Bounds on ground-state correlations in the t–J–V model on the square lattice with diagonal bonds at n = 2/3

Spin-½ electrons move on an infinite two-dimensional lattice, and the operators c are projected so that no site is doubly occupied. The bond vectors, in the lattice basis, are of two types:
  α (sides): (1,0), (0,1), with t = −1, V = 1, J = 0.2
  β (diagonals): (1,1), (1,−1), with t = −0.5, V = 0.5, J = 0.05
Each site has eight bonds.

  H = Σ_bonds [−t T_ij + V n_i n_j + J(S_i·S_j − (1/4) n_i n_j)],

with T_ij = Σ_σ (c†_iσ c_jσ + h.c.), n_i = n_i↑ + n_i↓ and S_i the spin at i. There are n = 2/3 electrons per site, and e is the ground-state energy per site. What can be proved about ⟨S(00)·S(01)⟩ and ⟨n(00) n(01)⟩ and about other local means, in any ground state averaged over the translations and point symmetries of H? Sites are named by position, so 10 is the site at (1,0).

Bounds and proved ranges are rounded outwards (lower ends down, upper ends up). Percentages and ratios come from the printed numbers.

Averaging also over spin rotations changes none of the means bounded here. The state's expectation values (moments) have the given density, and obey four more kinds of constraint. Minimizing and maximizing a mean over all symmetric moments that do so is a semidefinite program, whose dual certifies the range.

Positivity: ⟨O†O⟩ ≥ 0 for every O on one bond, and for all linear combinations of the following. Operators are taken from windows: those of radius 0 to 3, counted in bonds, around the sites 00 01 02 10 11 12 hold 6, 20, 42 and 72 sites. The largest supplies c_i. That of radius 0 supplies S_i; n_i; c†_i c_j; c_i c_j; ñ_i c_j; S_i c_j; S_i S_j; S_i c_l. Here a pair i, j is a bond; l is two bonds from i; ñ_i = n_i − 2/3. Adjoints and all spin components are included. Positivity is also imposed for all O on the sites 00 01 02 10 11. These involve 799 moments and give e ≥ 0.140.

Energy: a ground state lies below every trial state. Uncorrelated sites, filled at random, have energy 23/18. A Fermi sea with one fixed spin direction on each site (a net spin of 0.33 per site) gives e ≤ 0.335. Separate strips holding 13/16 of the bonds, in matrix-product states of bond dimension 50, give e ≤ 0.420. So the moments' energy is held below 0.335.

Stationarity: ⟨[H, O]⟩ = 0 for every number-conserving O. A search among O of low degree gave no independent equations with no new moments.

Stability: the state is a ground state of H − μN for some chemical potential μ, so ⟨O†[H − μN, O]⟩ ≥ 0. This is imposed for linear combinations of one-site operators from the window of radius 0. Since μ is unknown, they have to conserve N. For Hermitian O it is the sum rule ⟨[O, [H, O]]⟩ ≥ 0:
  O = n(00) gives −4⟨T(00,01)⟩ − 2⟨T(00,11)⟩ ≥ 0;
  O = Sᶻ(00) gives −⟨T(00,01)⟩ − (8/15)⟨S(00)·S(01)⟩ − 0.5⟨T(00,11)⟩ − (2/15)⟨S(00)·S(11)⟩ ≥ 0.

The table has the proved ranges as constraints are added, and then as some are weakened again.
constraints | ⟨S(00)·S(01)⟩ | ⟨n(00) n(01)⟩ | seconds
single bonds and energy | −0.452 to 0.141 | 0.333 to 0.602 | <0.1
positivity and energy | −0.189 to 0.111 | 0.339 to 0.449 | 9
+ stationarity | −0.189 to 0.111 | 0.339 to 0.449 | 10
+ stability | −0.189 to 0.111 | 0.339 to 0.449 | 9
no energy ceiling | −0.278 to 0.157 | 0.333 to 0.667 | 7
no energy ceiling and no stability | −0.278 to 0.167 | 0.333 to 0.667 | 6
For ⟨S(00)·S(01)⟩, stationarity leaves the range as it is. With no ceiling it is 1.5 times as wide. For ⟨n(00) n(01)⟩, stationarity leaves the range as it is. With no ceiling it is 3.0 times as wide.

With all constraints, the proved ranges are these, beside uncertified values.
mean | bonds apart | proved range | best trial state
⟨T(00,11)⟩ | 1 | −0.431 to 0.130 | −0.177
⟨T(00,01)⟩ | 1 | −0.473 to −0.175 | −0.372
⟨T(00,12)⟩ | 2 | −0.138 to 0.299 | 0.070
⟨T(00,02)⟩ | 2 | −0.269 to 0.395 | 0.041
⟨S(00)·S(01)⟩ | 1 | −0.189 to 0.111 | 0.102
⟨S(00)·S(11)⟩ | 1 | −0.251 to 0.129 | 0.109
⟨S(00)·S(02)⟩ | 2 | −0.423 to 0.148 | 0.111
⟨S(00)·S(12)⟩ | 2 | −0.409 to 0.148 | 0.111
⟨n(00) n(01)⟩ | 1 | 0.339 to 0.449 | 0.410
⟨n(00) n(11)⟩ | 1 | 0.340 to 0.525 | 0.437
⟨n(00) n(12)⟩ | 2 | 0.333 to 0.607 | 0.443
⟨n(00) n(02)⟩ | 2 | 0.334 to 0.606 | 0.444

The sign of the spin correlation is left open for ⟨S(00)·S(01)⟩, ⟨S(00)·S(11)⟩, ⟨S(00)·S(02)⟩ and ⟨S(00)·S(12)⟩. The energy itself is known to 21% of the 0.943 gained over the uncorrelated sites: 0.140 ≤ e ≤ 0.335.